Three-index conditions on a few orbitals: singlet HBC, (8e, 9o)

The model geometry, chosen for the singlet, is linear, with these bond lengths in Å: B–C 1.47; B–H 1.19. H is the Coulomb Hamiltonian of 8 electrons in the 9 natural orbitals of a ¹A₁ CASSCF/def2-SVP solution, with 2 inner orbitals (2 a₁) kept full. This finite model is defined by its integrals in double precision, and its lower bounds say nothing about the continuum.

Orbitals (C2v labels; main atomic weights; outer means beyond the valence shells):
1 (a₁): σ(B–H); H 1s 47%, B 2s 29%
2 (a₁): σ(B–C); C 2s 42%, B 2p 29%
3 (b₁): π(B–C); C 2p 54%, B 2p 46%
4 (a₁): σ on C; C 2p 59%, C 2s 37%
5 (b₂): C 2pπ
6 (b₁): π*(B–C); B 2p 53%, C 2p 46%
7 (a₁): σ*(B–C, B–H); B 2s 52%, H 1s 22%
8 (a₁): σ*(B–C, B–H); B 2p 44%, H 1s 30%
9 (b₂): partly outer π

The determinant Φ with occupations |222200000⟩ lies at −62.8380 hartree. E is H's lowest singlet eigenvalue, in millihartree (mEh) from there, and −E will be called the correlation energy. On which orbitals must T1 and T2′ be imposed to mend the DQG lower bound?

Energy bounds are rounded outwards (lower ones down, upper ones up). The gaps and percentages that follow come from the printed numbers.

⟨H⟩ is linear in the one- and two-electron density matrices (the moments), so its minimum under conditions that every state obeys is a lower bound, here certified in interval arithmetic. The minimizing moments are called the optimum. With annihilators a, occupations n = a†a and their total N, ⟨B†B⟩ ≥ 0 for any linear combination B of monomials aa (D), a†a† (Q) or a†a (G). For aaa (T1) or a†aa (T2), the three-electron terms cancel in ⟨B†B + BB†⟩ ≥ 0. T2′ is ⟨B†B + CC†⟩ ≥ 0, where C is of type a†aa and B adds single annihilators to it. The moments are spin-invariant, and obey the sum rules ⟨X(N − 8)⟩ = ⟨XS_z⟩ = 0 for X = 1 or a†a.

Full CI (1,436 ¹A₁ functions) gives a state Ψ with the leading weights |222200000⟩ 0.887, |222020000⟩ 0.038, |220202000⟩ 0.029, |211201100⟩ 0.0052, |221101100⟩ 0.0044, |212110001⟩ 0.0039 and occupations 1.981, 1.965, 1.919, 1.901, 0.099, 0.083, 0.028, 0.013, 0.012. Another singlet lies only about 53 mEh higher, so an optimum may resemble a mixture of states more than Ψ. Ψ proves E ≤ −109.494 and is numerically exact, so a lower bound's gap to that is its own slack. DQG gives E ≥ −136.5 in 0.3 s, a gap of 27.006 mEh, or 25% of the correlation energy.

Restricted to k orbitals, T1 and T2′ are matrices with one row for each operator, or k(2k² − k + 1) spin-adapted rows. The DQG optimum, with (uncertified) occupations 1.970, 1.954, 1.795, 1.864, 0.232, 0.099, 0.041, 0.017, 0.027, violates them by over 10⁻⁵ on 12 of the 36 pairs, 60 of the 84 triples and 119 of the 126 quadruples of orbitals. An eigenvalue is the least value of a condition's mean square over B with coefficients of norm 1. Each line below adds the conditions on one of the most violated sets to DQG, or on all sets of a size at once, as separate matrices.
orbitals | rows | lowest eigenvalue | E ≥ | DQG gap closed
{2,6} | 14 | −0.0064 | −136.2 | 1.1%
{5,9} | 14 | −0.0042 | −135.8 | 2.6%
{3,4,6} | 48 | −0.012 | −136.3 | 0.7%
{2,4,6} | 48 | −0.0096 | −135.8 | 2.6%
{3,5,6} | 48 | −0.0095 | −136.4 | 0.4%
{3,5,6,9} | 116 | −0.018 | −134.8 | 6.3%
{2,3,4,6} | 116 | −0.015 | −134.9 | 5.9%
{3,4,5,6} | 116 | −0.015 | −136.2 | 1.1%
{1,3,4,6} | 116 | −0.013 | −135.8 | 2.6%
all pairs | 504 | – | −135.3 | 4.4%
all triples | 4032 | – | −133.8 | 10%

Now grow the best of those quadruples, 3 [π(B–C)], 5 [C 2pπ], 6 [π*(B–C)] and 9 [partly outer π], by adding each time the orbital that exposes the lowest eigenvalue. The DQG optimum violates T1 on the set. Take B₁ = a₆↑a₅↓a₅↑ and B₂ = a₆↑a₃↓a₃↑ (braces are anticommutators).
rounded mean of | Ψ | DQG
{B₁†, B₁} = n₅↑n₅↓n₆↑ + (1−n₅↑)(1−n₅↓)(1−n₆↑) = 1 − n₅↑ − n₅↓ − n₆↑ + n₅↑n₅↓ + n₅↑n₆↑ + n₅↓n₆↑ | 0.910 | 0.836
{B₂†, B₂} = n₃↑n₃↓n₆↑ + (1−n₃↑)(1−n₃↓)(1−n₆↑) | 0.003 | 0.005
{B₁†, B₂} = [n₆↑ + (1−n₆↑)]a†₅↑a†₅↓a₃↓a₃↑ = a†₅↑a†₅↓a₃↓a₃↑ | −0.027 | −0.089
In the last column the cross term's size exceeds the Cauchy–Schwarz limit √(0.836×0.005) = 0.065. For B = B₁ + 7B₂, ⟨B†B + BB†⟩ = 0.836 + 49×0.005 − 14×0.089 = −0.165, against 0.679 in Ψ.
The DQG optimum violates T2′ on the set. Take B₁ = a†₆↓a₅↑a₃↑ and B₂ = a†₅↓a₆↑a₃↑.
rounded mean of | Ψ | DQG
{B₁†, B₁} = n₃↑n₅↑(1−n₆↓) + (1−n₃↑)(1−n₅↑)n₆↓ = n₆↓ + n₃↑n₅↑ − n₃↑n₆↓ − n₅↑n₆↓ | 0.078 | 0.057
{B₂†, B₂} = n₃↑(1−n₅↓)n₆↑ + (1−n₃↑)n₅↓(1−n₆↑) | 0.004 | 0.011
{B₁†, B₂} = −[n₃↑ + (1−n₃↑)]a†₅↑a†₅↓a₆↓a₆↑ = −a†₅↑a†₅↓a₆↓a₆↑ | −0.012 | −0.031
In the last column the cross term's size exceeds the Cauchy–Schwarz limit √(0.057×0.011) = 0.025. For B = B₁ + 2B₂, ⟨B†B + BB†⟩ = 0.057 + 4×0.011 − 4×0.031 = −0.023, against 0.046 in Ψ. With 116 rows on {3,5,6,9} (0.4 s), E ≥ −134.8: 6.3% of the DQG gap is closed.

Adding orbital 1, 2, 4, 7 or 8 would expose an eigenvalue of −0.0019, −0.0076, −0.0058, −0.0069 or −0.00056, so 2 [σ(B–C)] is next. The previous optimum violates T1 on the enlarged set. Take B₁ = a₉↑a₆↓a₂↑ and B₂ = a₉↑a₆↑a₂↓.
rounded mean of | Ψ | optimum
{B₁†, B₁} = n₂↑n₆↓n₉↑ + (1−n₂↑)(1−n₆↓)(1−n₉↑) = 1 − n₂↑ − n₆↓ − n₉↑ + n₂↑n₆↓ + n₂↑n₉↑ + n₆↓n₉↑ | 0.0107 | 0.0036
{B₂†, B₂} = n₂↓n₆↑n₉↑ + (1−n₂↓)(1−n₆↑)(1−n₉↑) | 0.0100 | 0.0016
{B₁†, B₂} = [n₉↑ + (1−n₉↑)]a†₂↑a†₆↓a₆↑a₂↓ = a†₂↑a†₆↓a₆↑a₂↓ | 0.0013 | 0.0037
In the last column the cross term's size exceeds the Cauchy–Schwarz limit √(0.0036×0.0016) = 0.0024. For B = B₁ − B₂, ⟨B†B + BB†⟩ = 0.0036 + 0.0016 − 2×0.0037 = −0.0022, against 0.0181 in Ψ.
The previous optimum violates T2′ on the enlarged set. Take B₁ = n₂↑a₆↑, B₂ = n₂↓a₆↑ and B₃ = a†₂↓a₆↓a₂↑.
rounded mean of | Ψ | optimum
{B₁†, B₁} = n₂↑n₆↑ + n₂↑(1−n₆↑) = n₂↑ | 0.9827 | 0.9785
{B₂†, B₂} = n₂↓n₆↑ + n₂↓(1−n₆↑) | 0.9827 | 0.9785
{B₃†, B₃} = n₂↑(1−n₂↓)n₆↓ + (1−n₂↑)n₂↓(1−n₆↓) | 0.0066 | −0.0008
{B₁†, B₂} = n₂↑n₂↓n₆↑ + n₂↑n₂↓(1−n₆↑) = n₂↑n₂↓ | 0.9748 | 0.9756
{B₁†, B₃} = −a†₂↓a₆↓a₂↑a†₂↑a†₆↑a₂↑ = a†₂↓a†₆↑a₆↓a₂↑ | 0.0013 | 0.0037
{B₂†, B₃} = −a†₂↓a†₆↑a₂↓a†₂↓a₆↓a₂↑ = −a†₂↓a†₆↑a₆↓a₂↑ | −0.0013 | −0.0037
The last column's −0.0008 for B₃ is already impossible, and the cross terms make it worse. For B = B₁ − B₂ − 2B₃, ⟨B†B + BB†⟩ = 0.9785 + 0.9785 − 4×0.0008 − 2×0.9756 − 4×0.0037 − 4×0.0037 = −0.0270, against 0.0318 in Ψ. With 230 rows on {2,3,5,6,9} (0.4 s), E ≥ −134.2: 8.5% of the DQG gap is closed.

Adding orbital 1, 4, 7 or 8 would expose an eigenvalue of −0.0089, −0.016, −0.0095 or −0.0016, so 4 [σ on C] is next. The previous optimum violates T1 on the enlarged set. Take B₁ = a₆↑a₄↓a₄↑, B₂ = a₆↓a₆↑a₃↑ and B₃ = a₆↑a₃↓a₃↑.
rounded mean of | Ψ | optimum
{B₁†, B₁} = n₄↑n₄↓n₆↑ + (1−n₄↑)(1−n₄↓)(1−n₆↑) = 1 − n₄↑ − n₄↓ − n₆↑ + n₄↑n₄↓ + n₄↑n₆↑ + n₄↓n₆↑ | 0.0749 | 0.0651
{B₂†, B₂} = n₃↑n₆↑n₆↓ + (1−n₃↑)(1−n₆↑)(1−n₆↓) | 0.0035 | 0.0373
{B₃†, B₃} = n₃↑n₃↓n₆↑ + (1−n₃↑)(1−n₃↓)(1−n₆↑) | 0.0035 | 0.0113
{B₁†, B₂} = −[n₆↑ + (1−n₆↑)]a†₄↑a†₄↓a₆↓a₃↑ = −a†₄↑a†₄↓a₆↓a₃↑ | 0.0002 | 0.0035
{B₁†, B₃} = [n₆↑ + (1−n₆↑)]a†₄↑a†₄↓a₃↓a₃↑ = a†₄↑a†₄↓a₃↓a₃↑ | 0.0115 | 0.0276
{B₂†, B₃} = −[n₃↑n₆↑ − (1−n₃↑)(1−n₆↑)]a†₆↓a₃↓ = (1 − n₃↑ − n₆↑)a†₆↓a₃↓ | 0.0000 | −0.0077
For B = B₁ − B₂ − 3B₃, the last column gives ⟨B†B + BB†⟩ = 0.0651 + 0.0373 + 9×0.0113 − 2×0.0035 − 6×0.0276 − 6×0.0077 = −0.0147, against 0.0405 in Ψ.
The previous optimum violates T2′ on the enlarged set. Take B₁ = a†₄↓a₄↑a₂↑ and B₂ = a†₂↓a₄↑a₂↑.
rounded mean of | Ψ | optimum
{B₁†, B₁} = n₂↑n₄↑(1−n₄↓) + (1−n₂↑)(1−n₄↑)n₄↓ = n₄↓ + n₂↑n₄↑ − n₂↑n₄↓ − n₄↑n₄↓ | 0.0038 | 0.0152
{B₂†, B₂} = n₂↑(1−n₂↓)n₄↑ + (1−n₂↑)n₂↓(1−n₄↑) | 0.0052 | 0.0005
{B₁†, B₂} = −[n₂↑n₄↑ − (1−n₂↑)(1−n₄↑)]a†₂↓a₄↓ = (1 − n₂↑ − n₄↑)a†₂↓a₄↓ | −0.0031 | −0.0053
In the last column the cross term's size exceeds the Cauchy–Schwarz limit √(0.0152×0.0005) = 0.0028. For B = B₁ + 2B₂, ⟨B†B + BB†⟩ = 0.0152 + 4×0.0005 − 4×0.0053 = −0.0040, against 0.0122 in Ψ. With 402 rows on {2,3,4,5,6,9} (0.5 s), E ≥ −129.6: 26% of the DQG gap is closed.

Adding orbital 1, 7 or 8 would expose an eigenvalue of −0.012, −0.014 or −0.0077, so 7 [σ*(B–C, B–H)] is next. With 644 rows on {2,3,4,5,6,7,9} (0.9 s), E ≥ −125.46: 41% of the DQG gap is closed.

Adding orbital 1 or 8 would expose an eigenvalue of −0.013 or −0.0093, so 1 [σ(B–H)] is next. With 968 rows on {1,2,3,4,5,6,7,9} (2.2 s), E ≥ −119.37: 63% of the DQG gap is closed.

Orbital 8 [σ*(B–C, B–H)] comes last. With 1,386 rows on {1,2,3,4,5,6,7,8,9} (5.1 s), E ≥ −110.299: 97% of the DQG gap is closed, and 0.805 mEh (0.74% of the correlation energy) is left.

Leaving one orbital out loses part of the full gain, from DQG to T1 and T2′ on all orbitals:
orbital | occupation in Ψ | E ≥ | share of the full gain lost
1 [σ(B–H)] | 1.981 | −118.80 | 32%
2 [σ(B–C)] | 1.965 | −125.40 | 58%
3 [π(B–C)] | 1.919 | −122.36 | 46%
4 [σ on C] | 1.901 | −125.15 | 57%
5 [C 2pπ] | 0.099 | −116.22 | 23%
6 [π*(B–C)] | 0.083 | −122.67 | 47%
7 [σ*(B–C, B–H)] | 0.028 | −123.56 | 51%
8 [σ*(B–C, B–H)] | 0.013 | −119.37 | 35%
9 [partly outer π] | 0.012 | −116.37 | 23%

So 8 of the 9 orbitals, with 70% of the rows, bring 65% of what all 9 gain.